Hydrogen in a hard sphere with a field gradient and an axial octupole

In atomic units and without spin, H = ½p² − 1/r − 0.04(2z² − x² − y²) + 0.003(2z³ − 3x²z − 3y²z) in the continuum ball r < 4, with ψ = 0 at its wall. Enclose E, the lowest level with L_z = 0. Levels are counted within that sector.

Bounds are rounded outwards (lower ones and floors down, upper ones up). Gaps come from the printed numbers.

Split off U = −0.04(2z² − x² − y²) + 0.003(2z³ − 3x²z − 3y²z), which is at least −1.28 − 0.384 = −1.664 in the ball. The rest separates, and local energies bound its first levels:
level | orbital | at least | with U = −1.664
1 | 1s | −0.4833 | −2.1473
2 | 2p | 0.1435 | −1.5205
3 | 2s | 0.4202 | −1.2438
4 | 3d | 0.6213 | −1.0427
5 | 4f | 1.1430 | −0.5210
6 | 3p | 1.2615 | −0.4025
7 | 5g | 1.7299 | 0.0659
8 | 3s | 1.8727 | 0.2087
9 | 4d | 2.0684 | 0.4044

Try f = (4 − r)Y(0, 0), where Y(ℓ, m) are normalized spherical harmonics with Condon–Shortley signs.
  (2z² − x² − y²)Y(0, 0) = r²[(2√5/5)Y(2, 0)], and ⟨r²⟩ = 32/7.
  (2z³ − 3x²z − 3y²z)Y(0, 0) = r³[(2√7/7)Y(3, 0)], and ⟨r³⟩ = 80/7.
With ⟨½p²⟩ = 5/16 and ⟨1/r⟩ = 5/8, E ≤ 0.3125 − 0.625 ≤ −0.3125, and the variance is 0.2161. Temple's bound E ≥ ⟨H⟩ − variance/(ρ − ⟨H⟩) needs a floor ρ under level 2 but above ⟨H⟩, and −1.5205 is too low.

To raise it, replace U by sU − 1.664(1 − s), so that every level rises with s. A floor ρ for one level then stays valid at larger s. There, each negative root of (H − ρ)v = μ(H − ρ)²v in a basis gives a floor ρ + 1/μ for one of the levels below (Lehmann). With 105 polynomials, and each s chosen beforehand from their Ritz values:
s | floor used | new floors, from level 1 | seconds, given the matrices
0.1 | 0.4044 for level 9 | −1.9810, −1.3712, −1.0799, −0.8895, −0.3729, −0.2520, 0.2145, 0.3729 | 0.004
0.15 | 0.3729 for level 8 | −1.8980, −1.2969, −0.9999, −0.8113, −0.3005, −0.1753, 0.2884 | 0.004
0.4 | 0.2884 for level 7 | −1.4837, −0.9291, −0.6208, −0.4041, 0.0501, 0.2171 | 0.004
0.5 | 0.2171 for level 6 | −1.3185, −0.7839, −0.4771, −0.2351, 0.1871 | 0.004
0.7 | 0.1871 for level 5 | −0.9892, −0.4973, −0.1986, 0.1083 | 0.003
0.9 | 0.1083 for level 4 | −0.6614, −0.2164, 0.0730 | 0.004
1 | 0.0730 for level 3 | −0.4983, −0.0783 | 0.004
With ρ = −0.0783 as the floor for level 2, the single function f gives E ≥ −0.31250 − 0.2161/0.2342 ≥ −1.24. Four orthogonal functions, each normalized, do better:
function | row of H | row of H² | coefficient
(4 − r)Y(0, 0) | −0.3125, 0.3307, −0.1975, 0 | 0.3137, 0.0430, −0.1101, −0.1288 | 15
(4 − r)(r − 2)Y(0, 0) | 0.3307, 0.4375, −0.2090, −0.1444 | 0.0430, 0.9970, −0.4067, −0.6695 | −2
r²(4 − r)Y(2, 0) | −0.1975, −0.2090, 0.5638, 0.4302 | −0.1101, −0.4067, 0.9958, 2.8034 | 3
r²(4 − r)(r − 14/5)Y(2, 0) | 0, −0.1444, 0.4302, 2.3885 | −0.1288, −0.6695, 2.8034, 12.4372 | −1
That mixture has ⟨H⟩ ≈ −99.3676/239 ≈ −0.4158, ⟨H²⟩ ≈ 72.7269/239 ≈ 0.3043 and variance 0.131, so −0.81 ≤ E ≤ −0.41.

Lehmann's lower bound is Temple's for the best mixture. Here it and Ritz's upper bound use polynomials in r, x, y and z that vanish at the wall, and Δ ≈ 0.420 is the distance to level 2.
degree | functions | Lehmann from −0.0783 | Ritz | gap/Δ | seconds, given the matrices
1 | 1 | −1.24 | −0.31 | 2.2 | 0.003
2 | 3 | −0.87 | −0.43 | 1.0 | 0.002
3 | 6 | −0.63 | −0.48 | 0.36 | 0.003
4 | 10 | −0.510 | −0.497 | 0.031 | 0.002
5 | 15 | −0.49908 | −0.49809 | 0.0024 | 0.003
7 | 28 | −0.4982412 | −0.4982327 | 2.0e-5 | 0.003
9 | 45 | −0.49823643 | −0.49823564 | 1.9e-6 | 0.004
11 | 66 | −0.498235707 | −0.498235689 | 4.3e-8 | 0.005
The first floor, −1.5205, is below E itself.

The best function has ⟨2z² − x² − y²⟩ ≈ 0.860 (f has 0) and ⟨2z³ − 3x²z − 3y²z⟩ ≈ −0.400 (f has 0), and its largest weights are 0.9826 on Y(0, 0), 0.0164 on Y(2, 0), 3.9e-4 on Y(3, 0), 3.7e-4 on Y(1, 0) and 2.3e-4 on Y(4, 0) (uncertified).

Scaling the applied fields:
factor | steps in s | level 2's floor before | after | lower | upper
0.1 | 1 | −0.0229 | 0.1264 | −0.483386 | −0.483385
0.3 | 2 | −0.3557 | 0.0674 | −0.484381 | −0.484380
0.7 | 4 | −1.0213 | 0.0019 | −0.489920 | −0.489919
1 | 7 | −1.5205 | −0.0783 | −0.498236 | −0.498235
1.3 | 8 | −2.0197 | −0.1734 | −0.512245 | −0.512244